Weighted clusters for the spin-1/2 Heisenberg model on a 3/10-depleted square lattice, J = (1, 0.4, 0.4, 0.4)

Spins 1/2 sit on an infinite square lattice with 3/10 of its sites removed. Its 2D cell has seven sites (A1, A2, B1, B2, C, D1, D2), and B1(1,0) is B1 shifted by (1,0) cells. Each cell's nine bonds form four symmetry classes:
class 1, J₁ = 1: A1–B1, A1–B1(1,0), A2–B2, A2–B2(1,0) (making chains)
class 2, J₂ = 0.4: A1–C, A2–C(0,1) (making three-site paths)
class 3, J₃ = 0.4: B1–D1, B2–D2 (making dimers)
class 4, J₄ = 0.4: D1–D2 (making dimers)
H = Σ J Sᵢ·Sⱼ counts each bond once, with ħ = 1. Bound the ground-state energy per site, e.

Bounds are rounded outwards (lower ones down, upper ones up). Unless stated otherwise, gaps and percentages come from the printed numbers.

Let c₁, c₂, c₃, c₄ be the means of ⟨S·S⟩ over each class. Then e = (4/7)c₁ + (4/35)c₂ + (4/35)c₃ + (2/35)c₄. Adding angular momenta shows 2c₁ ≥ −1 on a two-arm star (A1, B1, B1(1,0)), c₃ + c₄ ≥ −1 on a two-arm star (D1, B1, D2), 2c₁ + c₂ ≥ −5/4 on a three-arm star (A1, B1, C, B1(1,0)) and 2c₁ + c₃ ≥ −5/4 on a three-arm star (B1, A1, D1, A1(−1,0)). Multiplying by 4/35, 2/35, 4/35 and 2/35 and summing gives e ≥ −0.3858.

Any state bounds e from above. These repeat a unit along the given cell vectors, perhaps with commuting or disjoint gates on top, so that interval arithmetic can evaluate them on the infinite lattice.
optimized unit | repeated by | e ≤
14 unentangled spins | (1,0) (0,2) | −0.2142
14 spins with 18 commuting gates exp(−iθSᶻSᶻ), one a bond, in local axes | (1,0) (0,2) | −0.3128
two 14-site clusters | (2,0) (0,2) | −0.3058
two 14-site clusters joined by four 4-site gates | (2,0) (0,2) | −0.3232

For Anderson's cluster bound, spread one cell's total couplings, 4 for c₁, 0.8 for c₂, 0.8 for c₃ and 0.4 for c₄, over the matching terms in a cluster, to make an operator W. Averaged over its symmetry copies, ⟨W⟩ = 7e in the ground state, so e ≥ λ/7 for its lowest eigenvalue λ. The weights can be tuned, and other terms added with weights that cancel over equivalent places, since neither changes that average. These are six of 44 clusters tried with tuned weights, each the best trade-off of bound and simplicity in its size range, except V, picked as a weaker contrast:
I, a class-1 bond with its four neighbours and one further site: A1, B1, C, D1, A1(−1,0), B1(1,0), D2
II, B1 with its three neighbours and five further sites: B1, D1, D2, A1, A1(−1,0), C, C(−1,0), B1(1,0), B1(−1,0)
III, B1 with its three neighbours and seven further sites: B1, D1, D2, A1, A1(−1,0), C, C(−1,0), B1(1,0), B1(−1,0), A1(1,0), A1(−2,0)
IV, B1 with its three neighbours and nine further sites: B1, D1, D2, A1, A1(−1,0), C, C(−1,0), B1(1,0), B1(−1,0), A1(1,0), A1(−2,0), B1(2,0), B1(−2,0)
V, A1 with its three neighbours and nine further sites: A1, C, A2(0,−1), B1, B1(1,0), D1, D1(1,0), A1(1,0), A1(−1,0), B2(0,−1), B2(1,−1), D2, D2(1,0)
VI, B1 with its three neighbours and ten further sites: B1, D1, D2, B2, A1, A1(−1,0), C, C(−1,0), B1(1,0), B1(−1,0), D1(1,0), D1(−1,0), A1(1,0), A1(−2,0)

The table has certified lower bounds on e, with the number of free weights in brackets. The gap is from a row's best bound to the best trial state's energy, relative to that energy's magnitude, 0.3232.
cluster | sites | bonds by class | equal weights | tuned weights | added pair terms | added four-site terms | gap | seconds
I | 7 | 3+1+1+1 | −0.3785 | −0.3590 (2) | −0.3549 (5) | −0.3548 (12) | 9.8% | 0.1
II | 9 | 4+2+1+1 | −0.3617 | −0.3446 (1) | −0.3398 (2) | −0.3398 (3) | 5.1% | 0.2
III | 11 | 6+2+1+1 | −0.3780 | −0.3437 (2) | −0.3397 (6) | −0.3395 (26) | 5.0% | 1
IV | 13 | 8+2+1+1 | −0.3709 | −0.3421 (3) | −0.3380 (12) | not run | 4.6% | 2
V | 13 | 6+2+2+2 | −0.3678 | −0.3507 (3) | −0.3461 (10) | not run | 7.1% | 2
VI | 14 | 6+2+4+1 | −0.3656 | −0.3421 (4) | −0.3379 (15) | not run | 4.5% | 3
On VI, tuned weights close 55% of the gap from −0.3656 and added pair terms 9.9%. The 11 sites of III beat the 13 of V by 0.0066.

Number the sites of IV from 1 to 13. Each row's terms share its weight evenly.
for | terms | equal weight | mean in a ground state of that W | tuned weight
c₁ | 1–4, 1–5 | 1 | −0.243 | 2.4
c₁ | 4–8, 5–9 | 1 | −0.425 | 1.2
c₁ | 8–10, 9–11 | 1 | −0.359 | 0.3
c₁ | 10–12, 11–13 | 1 | −0.603 | 0.1
c₂ | 4–6, 5–7 | 0.8 | −0.464 | 0.8
c₃ | 1–2 | 0.8 | −0.545 | 0.8
c₄ | 2–3 | 0.4 | −0.399 | 0.4
Equal weights let c₁ be −0.603 on 10–12 but −0.243 on the equivalent 1–4. Tuning gives these two terms the weights 0.050 and 1.2, and both means become −0.413 in a mixture of the tuned W's lowest states. For total Sᶻ = 1/2, 3/2, 5/2, 7/2, 9/2, W's lowest levels are −2.3946, −2.3946, −2.2959, −2.1686, −1.6366, and no other sector goes below the least of them. With these rounded weights, interval Cholesky factorization proves W ≥ −2.3946, so e ≥ −0.3421.

That optimum still tells apart operators that the lattice makes equivalent. Added terms equalize the sets (a), (b) and (c) in turn, each the best of up to four tried, using four of the nine further free weights.
set | added terms | mean just before its turn | weight
(a) | S·S on 1–12, 1–13 | 0.111 | −0.03
(a) | S·S on 8–9 | 0.173 | 0.03
(b) | S·S on 1–6, 1–7 | 0.183 | −0.54
(b) | S·S on 6–8, 7–9 | 0.232 | 0.54
(c) | S·S on 1–10, 1–11 | −0.161 | −0.01
(c) | S·S on 4–9, 5–8 | −0.173 | −0.16
(c) | S·S on 4–12, 5–13 | −0.131 | 0.17
The seven earlier weights are now 2.74, 1.21, 0.03, 0.02, 0.8, 0.8, 0.4. With this rounding, W ≥ −2.3692, so e ≥ −0.3385, a gain of 0.0036. With unrounded weights, the three steps bring 32.2%, 53.3% and 14.5% of the gain. The table's −0.3380 comes from a separate certificate, with all twelve free weights tuned to seven decimals.

The best lower bound is the table's entry for VI with added pair terms, whose certificate isn't printed. So −0.3379 ≤ e ≤ −0.3232, which is 0.1090 to 0.1237 below the unentangled state's −0.2142. Quantum Monte Carlo on 1008 sites at temperature 1/40 gives an uncertified −0.3293 ± 0.0001, 59% of the way from the lower bound to the upper.
uncertified mean | optimum of cluster VI | best trial state | difference × coefficient in e
c₁ | −0.4175 | −0.4133 | 0.0024
c₂ | −0.3107 | −0.2891 | 0.0025
c₃ | −0.2541 | −0.1519 | 0.0117
c₄ | −0.6075 | −0.6414 | −0.0019
The last column adds up to 0.0147, which is cluster VI's gap.

Retuning cluster IV, without added terms, at other values of J₂ gives these bounds, beside its uncertified means:
J₂ | e ≥ | c₁ | c₂ | c₃ | c₄
−0.2 | −0.3243 | −0.43 | 0.15 | −0.27 | −0.64
0 | −0.3175 | −0.44 | 0.03 | −0.27 | −0.64
0.2 | −0.3259 | −0.43 | −0.23 | −0.28 | −0.62
0.6 | −0.3628 | −0.39 | −0.40 | −0.33 | −0.57
0.8 | −0.3871 | −0.37 | −0.45 | −0.35 | −0.54
1.2 | −0.4442 | −0.32 | −0.54 | −0.42 | −0.48
Used as a trial state at another J₂, the original ground state has energy e + ((2/7)c₂)(J₂ − 0.4), which can't be below that row's bound. Since e ≤ −0.3232, J₂ = 1.2 gives c₂ ≥ (−0.4442 + 0.3232)/(8/35) ≥ −0.530 and J₂ = 0 gives c₂ ≤ (−0.3175 + 0.3232)/(−4/35) ≤ −0.049.